A ring of 21 squares around 1/2 of a flux quantum

· · · A · · B ·
C D E F G H I ·
J K L ○ ○ ○ M N
O P Q R S T U ·

A flux f = 1/2 threads the hole ○, and the lettered unit squares are field-free, with Neumann walls. Bound the lowest eigenvalue λ₁ of the continuum magnetic Laplacian.

Bounds, including those on the difference between two levels, are rounded outwards (lower ones down, upper ones up). Gaps and that difference come from the printed bounds.

For an upper bound, let ψ have constant modulus, and let its phase change only across the strips from the hole to the outside: G, H, R, S and T of length 1; AF and MN of length 2; JKL of length 3. They add like resistors, to Σ1/length = 19/3, so λ₁ ≤ π²/(21×19/3) ≤ 0.0743.

From below, split ψ into its means on the squares and a remainder, which costs at least π². That gives 1/λ₁ ≤ 1/a + 1/π², where a is the lowest level of the squares' graph Laplacian, with the phase π on QR. Less 0.0306, that matrix has these Gaussian pivots:

square | neighbours | diagonal | pivot
A | F | 0.9694 | 0.969
B | I | 0.9694 | 0.969
C | D J | 1.9694 | 1.969
D | C E K | 2.9694 | 2.462
E | D F L | 2.9694 | 2.563
F | A E G | 2.9694 | 1.548
G | F H | 1.9694 | 1.323
H | G I | 1.9694 | 1.214
I | B H M | 2.9694 | 1.114
J | C K O | 2.9694 | 2.332
K | D J L P | 3.9694 | 2.790
L | E K Q | 2.9694 | 1.765
M | I N U | 2.9694 | 2.052
N | M | 0.9694 | 0.482
O | J P | 1.9694 | 1.381
P | K O Q | 2.9694 | 1.300
Q | L P R | 2.9694 | 0.783
R | Q S | 1.9694 | 0.692
S | R T | 1.9694 | 0.524
T | S U | 1.9694 | 0.063
U | M T | 1.9694 | 0.021

All 21 are positive, so a > 0.0306 and λ₁ ≥ 0.0305. On Crouzeix–Raviart triangles of diameter h:

h | edges | Liu's bound | linear Ritz | gap/Ritz | time
1 | 143 | 0.0328 | 0.0393 | 17% | 20 ms
1/2 | 538 | 0.0346 | 0.0373 | 7.2% | 50 ms
1/4 | 2084 | 0.0353 | 0.0365 | 3.3% | 80 ms
1/8 | 8200 | 0.03568 | 0.03611 | 1.2% | 0.4 s

Given Liu's bound on a higher level, Lehmann–Goerisch with quartic elements encloses two.

f | graph bound | given | λ₁ | λ₂ | strips' bound
1/12 | 0.00114 | λ₃ ≥ 0.321 | 0.001365 to 0.001366 | 0.1259 to 0.1260 | π²/4788 ≤ 0.00207
1/6 | 0.00458 | λ₃ ≥ 0.333 | 0.005414 to 0.005415 | 0.1155 to 0.1156 | π²/1197 ≤ 0.00825
1/4 | 0.0100 | λ₃ ≥ 0.35 | 0.01198 to 0.01199 | 0.1013 to 0.1014 | π²/532 ≤ 0.0186
1/3 | 0.0174 | λ₃ ≥ 0.367 | 0.02067 to 0.02068 | 0.08578 to 0.08579 | 4π²/1197 ≤ 0.0330
5/12 | 0.0257 | λ₃ ≥ 0.381 | 0.03030 to 0.03031 | 0.07153 to 0.07155 | 25π²/4788 ≤ 0.0516
1/2 | 0.0305 | λ₃ ≥ 0.387 | 0.03589 to 0.03590 | 0.06432 to 0.06434 | π²/133 ≤ 0.0743

At f = 1/2 they avoid crossing by 0.0284 to 0.0285, and the lower quartic state has these probabilities, in percent and uncertified:

   ·    ·    ·  6.0    ·    ·  1.0    ·
 9.0  8.4  7.4  5.8  3.8  1.8  0.8    ·
 9.0  8.4  7.4    ○    ○    ○  0.1  0.1
 8.9  8.2  6.8  4.4  2.1  0.6 <0.1    ·